Carrying a lower bound's operators from one geometry to the next: 6 electrons in 6 orbitals of carbonyl selenide with its O–C bond stretched to 1.35 Å

Carbonyl selenide (COSe, SMILES O=C=[Se]), with its O–C bond stretched from 1.15 to 1.35 Å. It lies along z. Bond lengths in Å: C–Se 1.67. We keep 6 electrons in 6 localized RHF/def2-SVP orbitals, and freeze the other 42. Filled in the mean field: 1 = σ(O–C), 2 = πx(O–C), 3 = πy(O–C). Empty: 4 = πx*(O–C–Se), 5 = πy*(O–C–Se), 6 = σ*(O–C).

Let a_p and b_p remove an up and a down electron from orbital p, and E_pq = a_p†a_q + b_p†b_q. Then H = Σ h_pq E_pq + ½ Σ (pq|rs) (E_pq E_rs − δ_qr E_ps) is defined by these rounded integrals, with h_pq = h_qp and (pq|rs) = (qp|rs) = (rs|pq). Any others are set to zero. That can drop small repulsion integrals, apart from their mean field, which we add to h. With that and the rounding, this H is only a model of the active space. Energies are in millihartree.
h11 = −4245, h22 = −3506, h33 = −3506, h44 = −2329, h55 = −2329, h66 = −3031, h16 = −526, h24 = −457, h35 = −457
(11|11) = 825, (11|22) = 611, (11|33) = 611, (11|44) = 481, (11|55) = 481, (11|66) = 738, (22|22) = 649, (22|33) = 592, (22|44) = 412, (22|55) = 390, (22|66) = 593, (33|33) = 649, (33|44) = 390, (33|55) = 412, (33|66) = 593, (44|44) = 471, (44|55) = 434, (44|66) = 484, (55|55) = 471, (55|66) = 484, (66|66) = 717
(12|12) = 62, (13|13) = 62, (14|14) = 24, (15|15) = 24, (16|16) = 187, (23|23) = 29, (24|24) = 102, (25|25) = 9, (26|26) = 33, (34|34) = 9, (35|35) = 102, (36|36) = 33, (45|45) = 19, (46|46) = 37, (56|56) = 37
(11|16) = 65, (11|24) = 50, (11|35) = 50, (22|16) = 125, (22|24) = 133, (22|35) = 113, (33|16) = 125, (33|24) = 113, (33|35) = 133, (44|16) = −44, (44|24) = −31, (44|35) = −23, (55|16) = −44, (55|24) = −23, (55|35) = −31, (66|16) = 66, (66|24) = 55, (66|35) = 55
(12|14) = −7, (12|26) = 19, (12|46) = 38, (13|15) = −7, (13|36) = 19, (13|56) = 38, (14|26) = 22, (14|46) = −18, (15|36) = 22, (15|56) = −18, (16|24) = 106, (16|35) = 106, (23|25) = 10, (23|34) = 10, (23|45) = 11, (24|35) = 84, (25|34) = 9, (25|45) = −4, (34|45) = −4

E₀ is the lowest energy of this finite-basis H for 6 electrons with total spin 0. ⟨H⟩ is linear in the moments γ_pq = ⟨E_pq⟩ and Γ(pq|rs) = ⟨E_pq E_rs⟩ − δ_qr γ_ps, the spin-free one- and two-electron reduced density matrices (RDMs). As H is real, we can take the state to be real, with γ_pq = γ_qp and Γ(pq|rs) = Γ(rs|pq) = Γ(qp|sr). Minimizing ⟨H⟩ over all values of the moments that meet a chosen set of necessary conditions is a semidefinite program, and gives a lower bound (the variational 2-RDM method, or bootstrap).

Our operators are the excitations E_pq, the triplet excitations M_pq = √6 b_p†a_q, the singlet pairs S_pq = b_q a_p + b_p a_q, the triplet pairs T_pq = √6 a_q a_p, the hole pairs S† and T†, and c_p = √2 a_p and c†. The square roots only clear fractions. Averaging a state over all directions of its spin leaves γ and Γ unchanged, so we always do so, for trial states too. Then γ and Γ determine the averages of our operators' products. Normal ordering gives
⟨E_pq†E_rs⟩ = δ_pr γ_qs + Γ(qp|rs)
⟨M_pq†M_rs⟩ = 3δ_pr γ_qs − Γ(qp|rs) − 2Γ(qs|rp)
⟨T_pq†T_rs⟩ = Γ(pr|qs) − Γ(ps|qr)

The N-representability conditions that we impose are:
- Sum rules, two for the number of electrons and one for the total spin: Σ γ_pp = 6, Σ_r Γ(pq|rr) = 5γ_pq and Σ_r Γ(pr|rq) = −γ_pq.
- Box bounds: 0 ≤ γ_pp ≤ 2, 0 ≤ Γ(pp|qq) ≤ 4, and any other γ is within ±1 and Γ within ±2.
- ⟨A†A⟩ ≥ 0 for each single operator A above.
- The square O†O has ⟨O†O⟩ ≥ 0 for every real combination O of the operators in a chosen basis, so that their moment matrix ⟨A†B⟩ is positive semidefinite. It has a block for each type of operator, and the constant 1 counts as type E. Complete blocks give the P (S, T), Q (S†, T†) and G (E, M) conditions.

This H is small enough to diagonalize, so we do that first. To make a trial state, we take the main kets of the exact lowest state, and optimize and round their amplitudes. This trial state, which we don't normalize, gives an upper bound. In its kets, pq creates the singlet pair a_p†b_q† + a_q†b_p†, and pp creates a_p†b_p†.
ψ = 500|11 22 33⟩ − 51|11 22 55⟩ − 51|11 33 44⟩ − 34|22 33 66⟩ − 31|11 22 35⟩ − 31|11 24 33⟩ − 31|11 24 35⟩ − 16|16 22 35⟩ − 16|16 24 33⟩ − 11|11 22 66⟩ − 11|11 33 66⟩ + 11|12 33 46⟩ + 11|13 22 56⟩ − 10|11 24 55⟩ − 10|11 35 44⟩ + 8|16 22 33⟩ + 7|11 23 45⟩ − 5|16 22 55⟩ − 5|16 33 44⟩ − 5|22 33 44⟩ − 5|22 33 55⟩ + 5|22 55 66⟩ + 5|33 44 66⟩ + 4|24 35 66⟩ + 3|16 24 55⟩ + 3|16 35 44⟩ − 2|16 24 35⟩ + 2|16 44 55⟩ + 2|24 55 66⟩ + 2|35 44 66⟩
Its energy is U ≈ −13534.096, and its correlation energy, counted from its first ket, is 93. The orbitals hold 1.97, 1.94, 1.94, 0.06, 0.06 and 0.03 electrons. By the gap we mean U minus the lower bound, and by a gain or loss a rise or fall of the lower bound. We also solve with complete blocks beforehand, and use that bound and E₀ to judge our progress and decide when to stop.

We start from the 111 operators that come nearest to annihilating ψ, and add 8 by a quick search that, after each solve, takes the candidate with the highest estimated gain per operator. That gives this basis:
Block E: all but the constant, E11, E22, E33, E41, E43, E51, E52 and E62
Block M: all but M41, M43, M51, M52, M53, M61, M62 and M63
Block S: all but S12, S13, S23 and S33
Block S†: all but S45†, S46†, S55†, S56† and S66†
Block T: all but T12, T13 and T23
Block T†: all but T45†, T46† and T56†
Block c: c4, c5, c6
Block c†: c1†, c2†, c3†
The bound is then −13603.4.

At each step we look for single operators or small groups that would rule out the current minimizer, and shortlist them, mainly by cheap estimates that use ψ. We try each candidate by solving again, and keep the one that raises the bound most per operator. Those that we show or work through are picked afterwards: the winner, and a sample that favours large gains and violations. Choices are made before rounding, and ties or very near ties are broken arbitrarily. Gains, losses and computed bounds follow from the rounded gaps, so a very small gain or loss shows as zero. Moments, matrix entries, weights and other diagnostics are each rounded from unrounded values, so they can disagree in the last digits, or show as zero when small. Numbers are computed in floating point unless they are called proved. Proved bounds are rounded outwards, and the windows between them come from the printed numbers, as do percentages. By the minimizer we mean the optimal moments, taken near their analytic centre if they aren't unique.

In tables, O combines the new operators, and perhaps some already in the basis, so that its square has a negative average at the minimizer.

Steps 1 to 3, showing only what we keep:
step | gap | add | O | ⟨O†O⟩ | in ψ | gain
1 | 69.3 | E33 | E35 + 0.4 E33 + 0.3 E42 + 0.3 E53 | −0.48 | 0.60 | 28.1
2 | 41.2 | M61 | M16 + M24 − 0.2 M42 − 0.2 M61 | −0.32 | 0.13 | 11.9
3 | 29.30 | S55† | S33† + 0.2 S55† | −0.18 | 0.048 | 7.39

The dual solution is a certificate: it writes ⟨H⟩ as the bound plus nonnegative terms, such as weighted squares. A term's slack is its value in ψ, so the slacks add up to the gap and show where the bound, or ψ, falls short. In a tight certificate, an operator's square can therefore have a large weight only if the operator nearly annihilates ψ. A certificate's split into squares isn't unique, so squares that we quote in different places can come from different splits.

Step 4. The gap is 21.91. We try 25 candidates.
Slack in each block or other part of the certificate, leaving out any that rounds to zero: E 9.4, M 6.8, S 1.9, S† 2.9, T 0.1, T† 0.8.
As a check, we then solve for each operator not yet in block E, with these gains: the constant → 0.52; E11 → 0.78; E22 → 0.46; E41 → 1.13; E43 → 0.08; E51 → 1.47; E52 → 0.02; E62 → 2.00.
And for each not yet in block M: M41 → 0.15; M43 → 1.42; M51 → 1.22; M52 → 1.28; M53 → 3.95; M62 → 0.56; M63 → 0.82.
And for each not yet in block S: S12 → 0.73; S13 → 0.83; S23 → 0.19; S33 → 2.01.
And for each not yet in block S†: S45† → 0.87; S46† → 0.39; S56† → 0.46; S66† → 3.99.
And for each not yet in block T: T12 → 0.00; T13 → 0.00; T23 → 0.15.
And for each not yet in block T†: T45† → 0.26; T46† → 0.00; T56† → 0.00.
The best of these is also the best of our candidates. We keep S66†, which puts a singlet pair into σ*(O–C). To see why S11† and S66† go together, note that S11†|22 33 66⟩ = S66†|11 22 33⟩. These kets have amplitudes −34 and 500 in ψ, so they cancel in S11† + 0.068 S66†. Its square averages to 0.0013 in ψ, against 0.020 for S11† alone. The new certificate has S66† in the square of S11† + 0.75 S22† + 0.63 S33† + 0.13 S66† + …, with weight 49, and its cross terms with S66† supply 16 of the coefficient 33 of Γ(36|36) in ⟨H⟩.

If a square averages to −v at the minimizer, forcing it up to zero should raise the bound by about kv²/2, where k is its stiffness. A new operator often gains more than that, since it allows other squares too. One extra solve gives the stiffness of every square: 1/k = gᵀ(∇²Φ)⁻¹g, where g is the gradient of that average with respect to the independent moments, and Φ = −μ Σ log det is the interior-point solver's barrier, summed over the blocks and scalar inequalities, at the central path's point with μ = gap/200.

Step 5. The gap is 17.92. We try 24 candidates, and show 9.
add | lowest eigenvector of the enlarged matrix | eigenvalue −v | eigenvector's square in ψ | k | kv²/2 | gain
1 | 0.4 E16 − 0.4 E33 − 0.4 E24 + 0.6 + … | −0.0095 | 0.0031 | 6600 | 0.30 | 0.41
E62 | 0.6 E14 + 0.5 E26 + 0.5 E12 + 0.1 E62 + … | −0.019 | 0.011 | 5300 | 1.0 | 1.65
M52 | 0.9 M34 − 0.3 M25 − 0.2 M32 − 0.1 M52 + … | −0.081 | 0.029 | 290 | 1.0 | 1.11
M53 | 0.7 M35 + 0.6 M16 + 0.4 M24 − 0.2 M53 + … | −0.12 | 0.069 | 260 | 1.9 | 4.53
M63 | M15 + 0.2 M36 + 0.09 M56 − 0.09 M63 + … | −0.031 | 0.013 | 910 | 0.44 | 0.68
S12 | S46 − 0.3 S26 + 0.1 S12 − 0.04 S14 | −0.033 | 0.012 | 1200 | 0.65 | 0.67
S33 | 0.9 S55 + 0.3 S66 − 0.2 S35 + 0.1 S33 + … | −0.049 | 0.010 | 470 | 0.56 | 1.15
S56† | S13† + 0.2 S56† − 0.06 S36† − 0.04 S15† | −0.046 | 0.016 | 900 | 1.0 | 0.84
T45† | T23† − 0.2 T34† + 0.05 T45† + … | −0.012 | 0.0019 | 2400 | 0.17 | 0.26
We keep M53, which moves an electron from πy(O–C) to πy*(O–C–Se) and flips its spin. Note that M35|11 22 55⟩ = −M53|11 22 33⟩. These kets have amplitudes −51 and 500 in ψ, so they cancel in M35 − 0.1 M53. Its square averages to 0.013 in ψ, against 0.069 for M35 alone.

Step 6. The gap is 13.39. We try 27 candidates, and show 10.
Slack by part: E 6.3, M 3.8, S 0.6, S† 1.8, T 0.7, T† 0.2.
Terms with most slack, taking at most one from each block: the square of E16 + 0.63 E24 + 0.56 E35 − 0.44 E44 + … with weight 275 has 2.1; the square of M16 + 0.5 M24 + 0.48 M35 − 0.3 M22 + … with weight 56 has 1.5.
(a) The minimizer has Γ(24|35) = −0.35 (−0.25 in ψ; coefficient 168 in ⟨H⟩, counting every term with this moment), Γ(25|34) = 0.14 (0.09 in ψ; coefficient 18 in ⟨H⟩), Γ(44|55) = 0.014 (0.022 in ψ), Γ(22|33) = 3.71, Γ(23|32) = −1.85 and Γ(45|54) = 0.001. For O = T45 + 0.1 T23,
⟨O†O⟩ = [Γ(44|55) − Γ(45|54)] + 0.01[Γ(22|33) − Γ(23|32)] + 0.2[Γ(24|35) − Γ(25|34)] = 0.013 + 0.056 − 0.098 = −0.029, against 0.016 in ψ.
Adding T23 would give the enlarged matrix the lowest eigenvalue −0.033, whose eigenvector's square has stiffness 1700, which suggests a gain of 0.93. It gains 0.86.
(b) The minimizer has Γ(14|26) = −0.15 (0.02 in ψ; coefficient 44 in ⟨H⟩), Γ(14|41) = −0.079 (−0.055 in ψ; coefficient 24 in ⟨H⟩), γ22 = 1.92, γ44 = 0.080, γ66 = 0.036, Γ(14|62) = −0.001, Γ(26|26) = −0.10 and Γ(26|62) = −0.035. For O = E14 + 0.7 E26 + 0.1 E62,
⟨O†O⟩ = [γ44 + Γ(14|41)] + 0.49[γ66 + Γ(26|62)] + 0.01[γ22 + Γ(26|62)] + 1.4Γ(14|62) + 0.2Γ(14|26) + 0.14Γ(26|26) = 0.001 + 0.000 + 0.019 − 0.001 − 0.030 − 0.014 = −0.025, against 0.019 in ψ.
Adding E62 would give eigenvalue −0.024 and stiffness 5400, so we expect 1.6. It gains 2.22.
(c) The minimizer has Γ(33|44) = 0.14 (0.09 in ψ) and Γ(24|35) = −0.35 (−0.25 in ψ; coefficient 168 in ⟨H⟩). For A = M34 and B = M52,
⟨A†A⟩ = 3γ44 − 2Γ(33|44) − Γ(34|43) = 0.025
⟨A†B⟩ = −2Γ(24|35) − Γ(25|34) = 0.55, ⟨B†B⟩ = 3γ22 − 2Γ(22|55) − Γ(25|52) = 5.57
So O = A − 0.1B has ⟨O†O⟩ = −0.029, against 0.012 in ψ.
Adding M52 would give eigenvalue −0.048 and stiffness 610, so we expect 0.70. It gains 0.91.
Gains from other candidates: E22 → 0.46; E41 → 1.23; E51 → 0.67; M51 → 0.68; S45† → 0.50; S46† → 0.79; T45† → 0.78.
We keep E62, which moves an electron from πx(O–C) to σ*(O–C).

With 6 operators added, the gap is 11.17. We stop here, and accept this gap against the 4.58 that complete blocks would leave. We try removing each operator in turn, and drop 51 that add little. We keep these, with a gap of 12.01:
Block E: all but the constant, E11, E22, E41, E43, E51 and E52
Block M: all but M11, M31, M36, M41, M43, M45, M46, M51, M52, M54, M55, M56, M62 and M63
Block S: S11, S22, S24, S35, S44, S55, S66
Block S†: all but S12†, S13†, S14†, S15†, S26†, S36†, S45†, S46† and S56†
Block T: T16, T24, T35

The sum-of-squares certificate for the conditions that we chose, rounded to rational numbers and verified in exact arithmetic, proves E₀ ≥ −13546.11. These are some of its main squares:
weight | operator | slack
481 | E16 + 0.27 E35 + 0.27 E24 − 0.25 E44 + … | 1.3
105 | E35 − 0.35 E44 + 0.33 E24 − 0.31 E55 + … | 0.9
93 | E24 − 0.3 E44 − 0.28 E55 + 0.17 E53 + … | 0.8
45 | M16 + 0.6 M35 + 0.59 M24 − 0.36 M22 + … | 0.8
Since E16 puts an electron into the nearly full σ(O–C), it nearly annihilates ψ, and its square averages to only 0.039 there.
Note that E24|11 24 35⟩ = 2 E53|11 22 33⟩ and E24|11 23 45⟩ = −E53|11 22 33⟩. In ψ, |11 24 35⟩, |11 23 45⟩ and |11 22 33⟩ have amplitudes −31, 7 and 500, so they cancel in E24 + 0.14 E53. Its square averages to 0.055 in ψ, against 0.087 for E24 alone.
Since M16 puts an electron into the nearly full σ(O–C), it nearly annihilates ψ, and its square averages to only 0.034 there.

With the trial state, we have proved −13546.11 ≤ E₀ ≤ −13534.09, a window of 12.02, or 13% of ψ's correlation energy. Our earlier diagonalization gave E₀ ≈ −13534.55, so the lower bound is off by 11.56 and the upper by 0.46.

The next geometry: 6 electrons in 6 orbitals of carbonyl selenide with its O–C bond stretched to 2.35 Å. The orbitals are now 1 = px(O), 2 = sp(C), 3 = py(O), 4 = πx*(C–Se), 5 = πy*(C–Se), 6 = pz(O). We number each geometry's orbitals to match the last as well as we can, by their names, integrals and mean-field density, and carry each operator over by those numbers. H now has these integrals:
h11 = −3266, h22 = −2312, h33 = −3266, h44 = −1567, h55 = −1567, h66 = −3246, h14 = 68, h26 = 253, h35 = 68
(11|11) = 796, (11|22) = 277, (11|33) = 716, (11|44) = 195, (11|55) = 194, (11|66) = 706, (22|22) = 619, (22|33) = 277, (22|44) = 469, (22|55) = 469, (22|66) = 320, (33|33) = 796, (33|44) = 194, (33|55) = 195, (33|66) = 706, (44|44) = 481, (44|55) = 439, (44|66) = 221, (55|55) = 481, (55|66) = 221, (66|66) = 773
(12|12) = 2, (13|13) = 40, (14|14) = 2, (16|16) = 39, (23|23) = 2, (24|24) = 69, (25|25) = 69, (26|26) = 41, (35|35) = 2, (36|36) = 39, (45|45) = 21, (46|46) = 4, (56|56) = 4
(11|14) = −30, (11|26) = −87, (11|35) = −26, (22|14) = 8, (22|26) = 79, (22|35) = 8, (33|14) = −26, (33|26) = −87, (33|35) = −30, (44|14) = 10, (44|26) = 66, (44|35) = 8, (55|14) = 8, (55|26) = 66, (55|35) = 10, (66|14) = −24, (66|26) = −90, (66|35) = −24
(12|16) = −8, (12|24) = 5, (13|15) = −2, (13|34) = −2, (14|26) = 7, (14|35) = 2, (16|46) = −2, (23|25) = 5, (23|36) = −8, (24|46) = 16, (25|56) = 16, (26|35) = 7, (36|56) = −2

As before, we first diagonalize H, solve with complete blocks, and make a trial state:
ψ = 100|11 22 33⟩ − 28|11 22 66⟩ − 28|22 33 66⟩ − 9|11 33 44⟩ − 9|11 33 55⟩ − 5|11 26 35⟩ − 5|14 26 33⟩ + 3|11 22 35⟩ + 3|11 44 66⟩ + 3|11 55 66⟩ + 3|14 22 33⟩ + 3|33 44 66⟩ + 3|33 55 66⟩ − 2|11 25 36⟩ − 2|11 33 66⟩ − 2|16 24 33⟩
Its energy is U ≈ −10523.266, and its correlation energy, counted from its first ket, is 38. The orbitals hold 1.86, 1.95, 1.86, 0.02, 0.02 and 0.28 electrons, each rounded separately.

With the same 74 operators, the bound is −11481 and the gap is 958. This is what removing some of them would lose, for the last H and for this one:
operator | loss before | loss now
E15 | 5.30 | 46
E32 | 0.49 | 5
E46 | 4.54 | 0
E63 | 3.79 | 18
M13 | 2.20 | 42
M22 | 2.01 | 218
M24 | 6.46 | 6
M42 | 5.68 | 32
M61 | 6.84 | 2

Step 1. The gap is 958. We try 29 candidates, and show 8.
Slack by part: box bounds 20, single operators 146, E 429, M 83, S 261, S† 17, T 2.
Terms with most slack: the square of S11 + 0.05 S66 + 0.03 S22 + … with weight 69 has 251; the square of E55 + 0.85 E44 − 0.66 E33 + 0.5 E26 + … with weight 127 has 240; the square of M62 with weight 21 has 105.
The off-diagonal moments that lower the minimizer's energy most, relative to ψ, are γ26 = −0.54 (−0.01 in ψ; coefficient 506 in ⟨H⟩), Γ(22|26) = −1.01 (−0.01 in ψ; coefficient 158 in ⟨H⟩) and Γ(26|44) = −0.32 (0.00 in ψ; coefficient 132 in ⟨H⟩).
add | eigenvector | −v | in ψ | k | kv²/2 | gain
E22 | 0.7 E22 + 0.4 E26 − 0.3 E33 − 0.3 E66 + … | −2.1 | 0.56 | 280 | 617 | 648
E51 | 0.7 E51 + 0.7 E54 − 0.1 E34 + 0.1 E15 + … | −0.11 | 1.0 | 86 | 1 | 1
M45 | 0.9 M15 − 0.3 M45 + 0.2 M13 − 0.1 M34 | −0.19 | 0.022 | 54 | 1 | 4
M55 | 0.8 M14 − 0.4 M55 − 0.3 M66 − 0.2 M33 + … | −0.44 | 0.037 | 40 | 4 | 6
M62 | 0.8 M62 − 0.5 M22 + 0.3 M66 + 0.3 M26 + … | −2.6 | 3.1 | 38 | 128 | 128
S26 | 0.6 S26 + 0.5 S55 + 0.5 S22 + 0.3 S44 + … | −2.6 | 0.78 | 55 | 186 | 97
S26† | 0.7 S26† + 0.5 S55† + 0.4 S22† − 0.2 S66† + … | −2.0 | 1.1 | 57 | 114 | 95
T12 | 0.7 T12 + 0.6 T16 − 0.4 T24 | −1.0 | 3.0 | 32 | 16 | 21
We keep E22, which counts the electrons in sp(C). The sum E22 + E44 + E55 counts the electrons in sp(C), πx*(C–Se) and πy*(C–Se) together, and that number fluctuates much less than its parts: its variance is 0.0043 in ψ, against 0.078 for E22 alone. The new certificate has E22 in the square of E44 + 0.97 E55 + 0.86 E22 + 0.61 E26 + …, with weight 133, and its cross terms with E22 supply 139 of the coefficient 506 of γ26 in ⟨H⟩.

Step 2. The gap is 310. We try 29 candidates, and show 8.
Slack by part: single operators 1, E 193, M 49, S 37, S† 26, T 4.
Off the diagonal, the energy is lowered most by γ26 = −0.30 (−0.01 in ψ; coefficient 506 in ⟨H⟩), Γ(22|26) = −0.46 (−0.01 in ψ; coefficient 158 in ⟨H⟩), Γ(11|26) = 0.39 (−0.01 in ψ; coefficient −174 in ⟨H⟩) and Γ(26|44) = −0.39 (0.00 in ψ; coefficient 132 in ⟨H⟩).
add | eigenvector | −v | in ψ | k | kv²/2 | gain
1 | 0.4 E44 + 0.4 E55 + 0.3 E22 − 0.6 + … | −0.30 | 0.063 | 1800 | 81 | 292
E11 | 0.6 E11 − 0.4 E44 − 0.3 E22 − 0.3 E55 + … | −1.8 | 0.56 | 110 | 178 | 292
E52 | 0.7 E25 + 0.6 E52 + 0.4 E56 + 0.3 E65 + … | −0.36 | 0.53 | 93 | 6 | 5
M54 | 0.9 M15 − 0.4 M54 + 0.1 M13 + 0.03 M34 | −0.42 | 0.019 | 9.0 | 1 | 1
M55 | 0.8 M14 − 0.6 M55 + 0.1 M22 − 0.09 M66 + … | −1.6 | 0.01 | 26 | 33 | 19
S26 | 0.6 S26 + 0.5 S22 + 0.4 S44 + 0.4 S55 + … | −1.3 | 0.84 | 46 | 39 | 24
S14† | 0.6 S11† − 0.6 S14† + 0.4 S33† + 0.2 S66† + … | −1.3 | 0.21 | 15 | 13 | 11
T15, T45 | 0.9 T45 − 0.4 T15 | −0.25 | 0.012 | 60 | 2 | 2
We keep the constant.

Step 3. The gap is 17.65. We try 30 candidates, and show 8.
add | eigenvector | −v | in ψ | k | kv²/2 | gain
E43 | 0.9 E15 + 0.5 E45 − 0.1 E43 − 0.07 E54 + … | −0.024 | 0.028 | 160 | 0.05 | 0.07
E52 | 0.8 E25 + 0.3 E65 + 0.3 E56 + 0.2 E52 + … | −0.078 | 0.055 | 840 | 2.6 | 4.57
M63 | 0.6 M65 + 0.6 M23 + 0.4 M25 − 0.2 M63 + … | −0.12 | 0.24 | 28 | 0.20 | 0.40
S16 | S24 − 0.2 S16 | −0.0081 | 0.0064 | 1900 | 0.06 | 0.16
S26 | 0.8 S55 + 0.5 S26 + 0.3 S44 + 0.2 S22 + … | −0.17 | 0.13 | 92 | 1.3 | 3.14
S33 | 0.9 S44 + 0.3 S35 − 0.2 S66 − 0.1 S33 + … | −0.011 | 0.017 | 170 | 0.01 | 0.03
S26† | 0.7 S26† − 0.5 S33† − 0.3 S11† − 0.3 S66† + … | −0.20 | 0.035 | 14 | 0.28 | 1.31
S56† | 0.9 S23† − 0.3 S25† + 0.3 S56† | −0.049 | 0.085 | 58 | 0.07 | 0.15
We keep E52, which moves an electron from sp(C) to πy*(C–Se). Note that E25|11 33 55⟩ = E52|11 22 33⟩. These kets have amplitudes −9 and 100 in ψ, so they cancel in E25 + 0.09 E52. Its square averages to 0.00033 in ψ, against 0.017 for E25 alone. The new certificate has E52 in the square of E25 + 0.22 E65 + 0.14 E52 + 0.12 E56 + …, with weight 108, and its cross terms with E52 supply 30 of the coefficient 69 of Γ(25|25) in ⟨H⟩.

With 3 operators added, the gap is 13.08. We stop here, and accept this gap against the 6.62 that complete blocks would leave. We try removing each operator in turn, and drop 22 that add little. We keep these, with a gap of 14.09:
Block E: all but E11, E31, E41, E43, E51 and E54
Block M: M12, M16, M21, M22, M23, M24, M26, M32, M33, M42, M53, M61, M64, M65
Block S: S22, S44, S55
Block S†: S11†, S22†, S33†, S35†, S44†, S55†, S66†

The sum-of-squares certificate for the conditions that we chose, rounded to rational numbers and verified in exact arithmetic, proves E₀ ≥ −10537.36. These are some of its main squares:
weight | operator | slack
353 | E22 + 0.97 E44 + 0.96 E55 − 1.96 + … | 2.3
117 | E24 + 0.2 E64 + 0.13 E42 + 0.11 E46 + … | 0.8
27 | S22† + 0.24 S66† + 0.13 S11† + 0.13 S33† + … | 2.3
18 | S33† + 0.52 S11† + 0.4 S66† − 0.08 S35† + … | 0.2

With the trial state, we have proved −10537.36 ≤ E₀ ≤ −10523.26, a window of 14.10, or 37% of ψ's correlation energy. Our earlier diagonalization gave E₀ ≈ −10523.96, so the lower bound is off by 13.40 and the upper by 0.70.

Here is a summary, with the gap that each H has if we give it the final basis, or complete blocks:
O–C in Å | gap at first | added | dropped | kept | gap then | with the final basis | with complete blocks
1.35 | 69.3 | 6 | 51 | 74 | 12.01 | 27.74 | 4.58
2.35 | 958 | 3 | 22 | 55 | 14.09 | 14.09 | 6.62